Weighted cluster bounds for the Hubbard model on a chain with triangles and five sites per cell at n = 1

Spin-½ electrons move on an infinite one-dimensional lattice with sites A, B, C, D and E in each cell. Each cell's bonds, with the far end's cell offset in brackets, are of three types:
  α: A–B, A–D, B–D
  β: A–E, B–E, D–E, C–A(1), C–B(1), C–D(1)
  γ: C–E
Each site has four bonds.

  H = −Σ_bonds t T_ij + Σ_sites U d_i,

with T_ij = Σ_σ (c†_iσ c_jσ + h.c.), n_i = n_i↑ + n_i↓ and d_i = n_i↑ n_i↓. Here t = 1 and U = 2. There is n = 1 electron per site, and e is the ground-state energy per site. How well do clusters of 2 to 8 sites, and stars, bound e from below?

Bounds are rounded outwards (lower ones down, upper ones up), and levels are rounded down unless marked “about”. Unless stated otherwise, gaps and percentages come from the printed numbers.

Single bonds. Sharing each site's terms equally among its bonds writes H as a sum of two-site operators h.
  α, 3 per cell (1 = A, 2 = B): h = −T_12 + 0.5(d_1 + d_2). With N = 0 to 4 electrons the lowest levels are 0, −1, 0.25 − 0.25√65 ≥ −1.7656, −0.5 and 1.
  β, 6 per cell (1 = A, 2 = E): the same h as α.
  γ, 1 per cell (1 = C, 2 = E): the same h as α.
The minima add, so e ≥ [3 × (−1.7656) + 6 × (−1.7656) − 1.7656]/5 = −3.5312.

Stars. Give each site its own terms, with μ = 1, and half of each of its bonds. Its neighbours then enter through a single orbital 2, with hopping ½√(Σt²).
  A, B and D: Σt² = 4 × 1², so h = −T_12 + 2 d_1 − n_1, with lowest levels 0, −0.5 − 0.5√5 ≥ −1.6181, −0.5 − 0.5√17 ≥ −2.5616, −0.5 − 0.5√5 ≥ −1.6181 and 0 for N = 0 to 4.
  C and E: Σt² = 4 × 1², so h = −T_12 + 2 d_1 − n_1, with lowest levels 0, −0.5 − 0.5√5 ≥ −1.6181, −0.5 − 0.5√17 ≥ −2.5616, −0.5 − 0.5√5 ≥ −1.6181 and 0 for N = 0 to 4.
So e ≥ [3 × (−2.5616) + 2 × (−2.5616) + 1 × 5]/5 = −1.5616.

Upper bounds come from trial states. Uncorrelated sites, filled at random so as to minimize just the on-site terms, have energy 0. A Hartree–Fock state in a doubled cell (local spins up to 0.33, a net spin of 0.09 per site, densities that differ by up to 0.26 on equivalent sites) gives e ≤ −0.9130. Matrix-product states of bond dimension 16, 40 and 100 give e ≤ −0.9304, −0.9458 and −0.9480. A gap is the distance from a lower bound to −0.9480, relative to the energy 0.9480 gained over the uncorrelated sites.

Anderson's clusters. Averaging a ground state over the lattice's symmetries keeps its energy and gives equivalent terms equal means. The equivalent sites are A ~ B ~ D and C ~ E. So if a cluster operator h has the same total coefficient, for each type of term, as one cell of H − μ Σ n_i, then 5e − 5μ = ⟨h⟩, which is at least the lowest level λ of h over all sectors of particle number and Sᶻ. Each bound has its own best μ, and a cluster's means refer to a mixture of the lowest states of h with the right density. Several clusters (I, II, …) may share h, and then their λ add. In equal sharing, each of them counts once for every symmetric copy that it has per cell. The table gives the lower bound on e when each total is shared equally, and when the shares are optimized. Sites are named by position, so B1 is site B of cell 1.
row | sites | shape | bonds | largest sector | equal weights | optimized | gap | seconds
(a) | A0 B0 E0; A0 C0 E0 | triangle; path | 1α 2β; 1β 1γ | 9 | −2.1983 | −1.7420 | 84% | <0.1
(b) | A0 B0 C0 E0 | triangle, one dangling site | 1α 2β 1γ | 36 | −1.8244 | −1.7003 | 79% | <0.1
(c) | A0 B0 C0 D0 E0 | four triangles, one dangling site | 3α 3β 1γ | 100 | −1.2395 | −1.1706 | 23% | 0.1
(d) | C0 E0 A1 B1 D1 E1 | seven triangles, one dangling site | 3α 6β 1γ | 400 | −1.0502 | −1.0272 | 8.4% | 0.4
(e) | A0 C0 E0 A1 B1 D1 E1 | seven triangles, two dangling sites | 3α 7β 1γ | 1225 | −1.1668 | −1.0240 | 8.0% | 1
(f) | C0 E0 A1 B1 C1 D1 E1 | seven triangles, two dangling sites | 3α 6β 2γ | 1225 | −1.0326 | −1.0085 | 6.4% | 0.8
(g) | A0 B0 C0 D0 E0 A1 B1 D1 | eight triangles | 6α 6β 1γ | 4900 | −1.1245 | −1.1245 | 19% | 2
(h) | A0 C0 E0 A1 B1 C1 D1 E1 | seven triangles, three dangling sites | 3α 7β 2γ | 4900 | −1.1636 | −1.0045 | 6.0% | 10
With equal weights (e), (g) and (h) each lose to some smaller cluster. Optimized, (d) with 6 sites beats every equal-weight row. At equal size, optimized (h) beats (g) despite having fewer bonds.

Number the sites as listed, from 1. Row (a) has bonds α 12, β 13 23 in I and β 13, γ 23 in II. Its optimized weights, at μ = 2.64, round to
  h on I = −3 T_12 − 5.55(T_13 + T_23)/2 + 6.05(d_1 + d_2)/2 + 0.94 d_3 − 8.01(n_1 + n_2)/2 − 2.81 n_3.
  h on II = −0.45 T_13 − T_23 − 0.05 d_1 + 0.99 d_2 + 2.07 d_3 + 0.09 n_1 − 0.9 n_2 − 1.57 n_3.
With 0, 1, 2, … electrons the lowest levels are about 0.00, −9.36, −17.939, −17.941, −17.81, −16.67, −14.65 on I; 0.00, −2.35, −3.965, −3.970, −3.972, −3.16, −1.75 on II. The proved minima give e ≥ [−17.9409 − 3.9725 + 2.64 × 5]/5 ≥ −1.7427. A separate certificate, not shown, has less rounded coefficients, and its own minima over all particle numbers give −1.7420.

Row (c) has bonds α 12 14 24, β 15 25 45, γ 35. Its optimized weights, at μ = 1.59, round to
  h = −3(T_12 + T_14 + T_24)/3 − 6(T_15 + T_25 + T_45)/3 − T_35 + 6(d_1 + d_2 + d_4)/3 − 0.28 d_3 + 4.28 d_5 − 4.77(n_1 + n_2 + n_4)/3 + 0.42 n_3 − 3.6 n_5.
The levels are about 0.00, −7.13, −13.29, −13.56, −13.791, −13.805, −13.789, −12.67, −11.39, −9.29, −5.90. The proved minimum gives e ≥ [−13.8049 + 1.59 × 5]/5 ≥ −1.1710. A separate certificate with less rounded coefficients gives −1.1706.

Row (d) has bonds α 34 35 45, β 13 14 15 36 46 56, γ 12. Its optimized weights, at μ = 1.6, round to
  h = −3(T_34 + T_35 + T_45)/3 − 3.75(T_13 + T_14 + T_15)/3 − 2.25(T_36 + T_46 + T_56)/3 − T_12 + 6(d_3 + d_4 + d_5)/3 + 3.11 d_1 + 0.64 d_2 + 0.25 d_6 − 4.8(n_3 + n_4 + n_5)/3 − 2.18 n_1 − 0.49 n_2 − 0.53 n_6.
The levels are about 0.00, −5.46, −10.47, −11.84, −12.88, −13.07, −13.136, −13.139, −12.91, −11.73, −10.39, −8.62, −6.00. The proved minimum gives e ≥ [−13.1389 + 1.6 × 5]/5 ≥ −1.0278. A separate certificate with less rounded coefficients gives −1.0272.

Row (f) has bonds α 34 36 46, β 13 14 16 37 47 67, γ 12 57. In its certificate, at μ = 1.6, h is the sum over rows of the coefficient times the average of the operators.
operators | equal share | mean at equal shares (uncertified) | optimized coefficient, rounded
d_i on C and E, total 4:
  d_1, d_7 | 1/2 | 0.19 | 3.57
  d_2, d_5 | 1/2 | 0.31 | 0.43
n_i on C and E, total −3.2:
  n_1, n_7 | 1/2 | 0.97 | −3.01
  n_2, n_5 | 1/2 | 1.26 | −0.19
The terms that leave no choice add −3(T_34 + T_36 + T_46)/3 − 6(T_13 + T_14 + T_16 + T_37 + T_47 + T_67)/6 − (T_12 + T_57)/2 + 6(d_3 + d_4 + d_6)/3 − 4.8(n_3 + n_4 + n_6)/3.
The levels are about 0.00, −5.23, −10.12, −11.58, −12.48, −12.70, −12.90, −13.042, −13.041, −12.71, −12.26, −11.13, −9.80, −8.05, −6.00. The proved minimum gives e ≥ [−13.0425 + 1.6 × 5]/5 = −1.0085. Equal weights let ⟨n_2⟩ exceed ⟨n_1⟩ by 0.29, and the optimum brings both to about 1.10.

Reweighting (f) gains 0.0241, or 28% of its gap at equal weights. By the unrounded bounds of separate runs, reweighting only n_i gives 51% of that gain and only d_i gives 17%.

The gap 0.0605 of (f) splits among the terms of H by the difference of their uncertified means:
term | coefficient per site | mean in the bound | in the best trial state | part of the gap
T_ij on α bonds | −0.6 | 0.5685 | 0.6457 | −0.046
T_ij on β bonds | −1.2 | 0.6114 | 0.5253 | 0.103
T_ij on γ bonds | −0.2 | 1.4184 | 1.3448 | 0.015
d_i on A, B and D | 1.2 | 0.1251 | 0.1149 | −0.012
d_i on C and E | 0.8 | 0.2498 | 0.2510 | 0.001

Result: −1.0045 ≤ e ≤ −0.9480, a gap of 6.0%. The lower bound comes from row (h), by a separate certificate that is not shown. The best mean-field energy found, −0.9130, is too high by 0.0350 to 0.0915.